Boundary terms in a cluster bound for the spinless t–V model on the triangular tube at n = 1/2

Spinless fermions move on an infinite one-dimensional lattice with sites A, B and C in each cell. Each cell's bonds, with the far end's cell offset in brackets, are of two types:
  α (legs): A–A(1), B–B(1), C–C(1)
  β (rungs): A–B, A–C, B–C
Each site has four bonds.

  H = Σ_bonds [−t T_ij + V q_i q_j],

with T_ij = c†_i c_j + h.c. and q_i = n_i − ½. Here t = 1 and V = 1.5. There are n = 1/2 fermions per site, or 3/2 per cell, and e is the ground-state energy per site.

Take the cluster A0 B0 C0 A1 B1 C1 A2 B2, with sites numbered 1 to 8 in that order. Sites are named by position, so B1 is site B of cell 1. Which equalities between the means of equivalent operators raise its lower bound on e most, once the weights of H's own terms are optimized?

Bounds are rounded outwards (lower ones down, upper ones up). Gaps and percentages come from the printed numbers.

Averaging a ground state over the lattice's symmetries keeps its energy and gives equivalent terms equal means. All sites are equivalent. So if a cluster operator h has the same total coefficient, for each type of term, as one cell of H − μ Σ q_i, then 3e = ⟨h⟩, which is at least the lowest level λ of h over all sectors of particle number. Each bound has its own best μ, and a cluster's means refer to a mixture of the lowest states of h with the right density. The cluster has the bonds α 14 25 36 47 58, β 12 13 23 45 46 56 78. Equal weights give
  h = −0.6(T_14 + T_25 + T_36 + T_47 + T_58) − (3/7)(T_12 + T_13 + T_23 + T_45 + T_46 + T_56 + T_78) + 0.9(q_1 q_4 + q_2 q_5 + q_3 q_6 + q_4 q_7 + q_5 q_8) + (9/14)(q_1 q_2 + q_1 q_3 + q_2 q_3 + q_4 q_5 + q_4 q_6 + q_5 q_6 + q_7 q_8) − μ[0.375(q_1 + q_2 + q_3 + q_4 + q_5 + q_6 + q_7 + q_8)],
and e ≥ −1.2433 at μ ≈ 0.00. The largest sector has 70 states. Some of the means that should agree are (uncertified)
  T_14 0.570, T_36 0.888, T_47 0.720;
  q_1 q_4 −0.135, q_3 q_6 −0.216, q_4 q_7 −0.175;
  T_12 0.582, T_13 0.155, T_45 −0.043, T_46 0.121, T_78 0.397;
  q_1 q_2 −0.133, q_1 q_3 −0.026, q_4 q_5 −0.050, q_4 q_6 −0.030, q_7 q_8 −0.110;
  q_1 0.028, q_3 −0.096, q_4 −0.027, q_6 0.134, q_7 −0.020.
The optimized weights, at μ = 0.26, round to
  h = −1.54(T_14 + T_25)/2 − 0.39 T_36 − 1.07(T_47 + T_58)/2 − 0.23 T_12 − 0.68(T_13 + T_23)/2 − 0.83 T_45 − 0.99(T_46 + T_56)/2 − 0.27 T_78 + 2.14(q_1 q_4 + q_2 q_5)/2 − 0.14 q_3 q_6 + 2.5(q_4 q_7 + q_5 q_8)/2 + 0.05 q_1 q_2 + 0.56(q_1 q_3 + q_2 q_3)/2 + 1.65 q_4 q_5 + 2.45(q_4 q_6 + q_5 q_6)/2 − 0.21 q_7 q_8 − 0.02(q_1 + q_2)/2 − 0.12 q_3 − 0.26(q_4 + q_5)/2 + 0.04 q_6 − 0.42(q_7 + q_8)/2.
With 0, 1, 2, … fermions the lowest levels are about 2.64, −1.39, −2.77, −3.406, −3.405, −3.407, −3.29, −1.75, 1.86. The proved minimum gives e ≥ −3.4070/3 ≥ −1.1357. A separate certificate, not shown, has less rounded coefficients, and its own minimum over all particle numbers gives −1.1338.

Upper bounds come from trial states. Uncorrelated sites, filled at random, have energy 0. A Hartree–Fock state in a doubled cell (densities that differ by up to 0.68 on equivalent sites) gives e ≤ −0.9454. Matrix-product states of bond dimension 16 and 100 give e ≤ −0.9532 and −0.9712. A gap is the distance from a lower bound to −0.9712, relative to the energy 0.9712 gained over the uncorrelated sites.

If operators F and G are equivalent in the lattice, a multiple of F − G may be added to h, and the best one forces ⟨F⟩ = ⟨G⟩. Below, operators are averaged over the permutations generated by (1 2)(4 5)(7 8). For the five types of operator whose means disagree most, among simple ones on up to three orbitals, imposing just the most violated relation gives
  T_67 − T_16, with mean 0.186: e ≥ −1.1278;
  T_37 − T_18, with mean 0.103: e ≥ −1.1306;
  q_4 T_68 − q_7 T_68, with mean 0.080: e ≥ −1.1295;
  q_7 T_26 − q_1 T_68, with mean 0.066: e ≥ −1.1302;
  q_6 T_13 − q_3 T_46, with mean 0.062: e ≥ −1.1315.
Each step below makes such trials and keeps the best, reoptimizing all coefficients. An arrow is a translation, and ~ another symmetry.
step | F | G | their sites | ⟨F⟩, ⟨G⟩ before | both after | lower bound | its rise as a share of the starting gap
1 | T_67 | T_16 | C1 A2 ~ A0 C1 | 0.039, −0.147 | −0.065 | −1.1278 | 3.7%
2 | q_3 T_16 | q_4 T_67 | C0 A0 C1 ~ A1 C1 A2 | −0.025, −0.073 | −0.051 | −1.1214 | 3.9%
3 | T_37 | T_18 | C0 A2 ~ A0 B2 | −0.232, −0.362 | −0.287 | −1.1146 | 4.2%
4 | T_48 | T_67 | A1 B2 ~ C1 A2 | −0.009, −0.081 | −0.028 | −1.1113 | 2.0%
5 | q_1 T_58 | q_7 T_36 | A0 B1 B2 ~ A2 C0 C1 | 0.003, −0.038 | −0.008 | −1.1095 | 1.1%
6 | q_7 T_48 | q_4 T_16 | A2 A1 B2 ~ A1 A0 C1 | −0.025, −0.055 | −0.040 | −1.1059 | 2.2%
7 | q_1 T_24 | q_3 T_16 | A0 B0 A1 ~ C0 A0 C1 | −0.025, −0.055 | −0.046 | −1.1029 | 1.8%
8 | q_6 T_48 | q_1 T_35 | C1 A1 B2 ~ A0 C0 B1 | 0.023, −0.015 | 0.007 | −1.0996 | 2.0%
9 | q_4 T_18 | q_6 T_37 | A1 A0 B2 ~ C1 C0 A2 | 0.010, −0.027 | −0.001 | −1.0979 | 1.0%

At step 6 the largest mismatch, 0.042 between q_3 T_45 and q_6 T_78, would have gained 0.0011, against 0.0036 for the one kept.

Optimizing the weights of H's terms imposes 16 relations and gives −1.1338. Whole families add to that:
family | more relations | lower bound | share of that gap closed
+ q_k T_ij | 67 | −1.0954 | 24%
+ T_ij | 5 | −1.1169 | 10%
+ q_k q_i q_j | 22 | −1.1290 | 3.0%
+ q_i q_j | 5 | −1.1305 | 2.0%
+ the families on up to two orbitals together | 10 | −1.1162 | 11%
+ the families on up to three orbitals together | 99 | −1.0886 | 28%
The single families' largest mismatches at the optimized weights are q_4 T_68 0.034 against q_7 T_68 −0.046; T_67 0.039 against T_16 −0.147; q_1 q_7 q_8 0.005 against q_1 q_3 q_7 −0.004; q_3 q_7 −0.045 against q_1 q_8 −0.073.
The last row took 2 s from a warm start, and the nine chosen relations reach 79% of its gain over their starting point.

The gap 0.1174 of the best bound splits among the terms of H by the difference of their uncertified means:
term | coefficient per site | mean in the bound | in the best trial state | part of the gap
T_ij on α bonds | −1 | 0.6354 | 0.4566 | 0.179
q_i q_j on α bonds | 1.5 | −0.1376 | −0.1053 | 0.048
T_ij on β bonds | −1 | 0.1783 | 0.2731 | −0.095
q_i q_j on β bonds | 1.5 | −0.0456 | −0.0557 | −0.015

Result: −1.0886 ≤ e ≤ −0.9712, a gap of 12%. The lower bound comes from adding the families on up to three orbitals together, by a separate certificate that is not shown. The best mean-field energy found, −0.9454, is too high by 0.0258 to 0.1432.